Frustrating spins 2 on a trigonal bipyramid without equatorial bonds

All 5 sites have spin s = 2. H = Σ J Sᵢ·Sⱼ over 6 bonds:
J = 1 on 1–4, 1–5, 3–4, 3–5
J = −1 on 2–4
J = x on 2–5
As x rises from 0, bound the first point x* at which the ground state's total spin changes.

Bounds are rounded outwards (lower ones down, upper ones up), and the intercepts and slopes of the states' lines are rounded up.

Write H = A + xB. For x ≤ 0, Lieb–Mattis applies to the sublattices {1,3} and {2,4,5}, of spins 2×2 = 4 and 3×2 = 6, so S = 2. Let E be the lowest energy with S = 2, and F that of the other 10 sectors. Certified diagonalization (<0.1 s) gives, at x = 0:
S | multiplets | energy ≥ | slope ⟨B⟩ ≤
0 | 16 | −17.001 | −2.999
1 | 45 | −20.325 | −0.353
2 | 65 | −23.109 | 3.602
3 | 70 | −21.669 | 3.141
4 | 64 | −19.554 | 2.784
5 | 51 | −16.639 | 2.627
The 5 sectors left out have energy ≥ −12.835.

Split B into solvable pieces:
  S₂·S₅ ≥ −2×(2 + 1) = −6
So B ≥ −6. By Weyl, F ≥ −21.669 − 6x while E's state at x = 0 gives E ≤ −23.108 + 3.602x, so x* ≥ 1.439/9.602 ≥ 0.149.

E and F are concave, so they lie above their chords and below their states' lines ⟨A⟩ + x⟨B⟩. The spin holds while one of E's lines is under F's chords, and has changed once one of F's lines is under E's chords.
x = 2: E ≥ −26.101 with line −16.289 − 4.905x, and F ≥ −25.04 (S = 3) with line −15.667 − 4.685x.
  −23.108 + 3.602x minus F's chord is −1.439 at 0 and 9.136 at 2, so x* ≥ 2×1.439/10.575 ≥ 0.27.
x = 1: E ≥ −21.862 with line −18.935 − 2.926x, and F ≥ −21.389 (S = 1) with line −19.07 − 2.317x.
  −23.108 + 3.602x minus F's chord is −1.439 at 0 and 1.883 at 1, so x* ≥ 1×1.439/3.322 ≥ 0.43.
x = 0.5: E ≥ −21.549 with line −22.604 + 2.111x, and F ≥ −20.615 (S = 1) with line −20.159 − 0.909x.
  [0, 0.5] is safe: at worst, at 0.5, −21.548 < −20.615.
  [0.5, 1] is safe: at worst, where two of E's lines meet at 3.669/5.037, −21.066 < −20.969.
  [1, 2] is safe: at worst, where two of E's lines meet at 2.646/1.979, −22.847 < −22.620.

So S = 2 for every x up to 2, and x* is larger, if it exists. Classical spins start to cant near 0.500. Further diagonalization finds a ground state with S = 2 at x = 3, 5 and 10.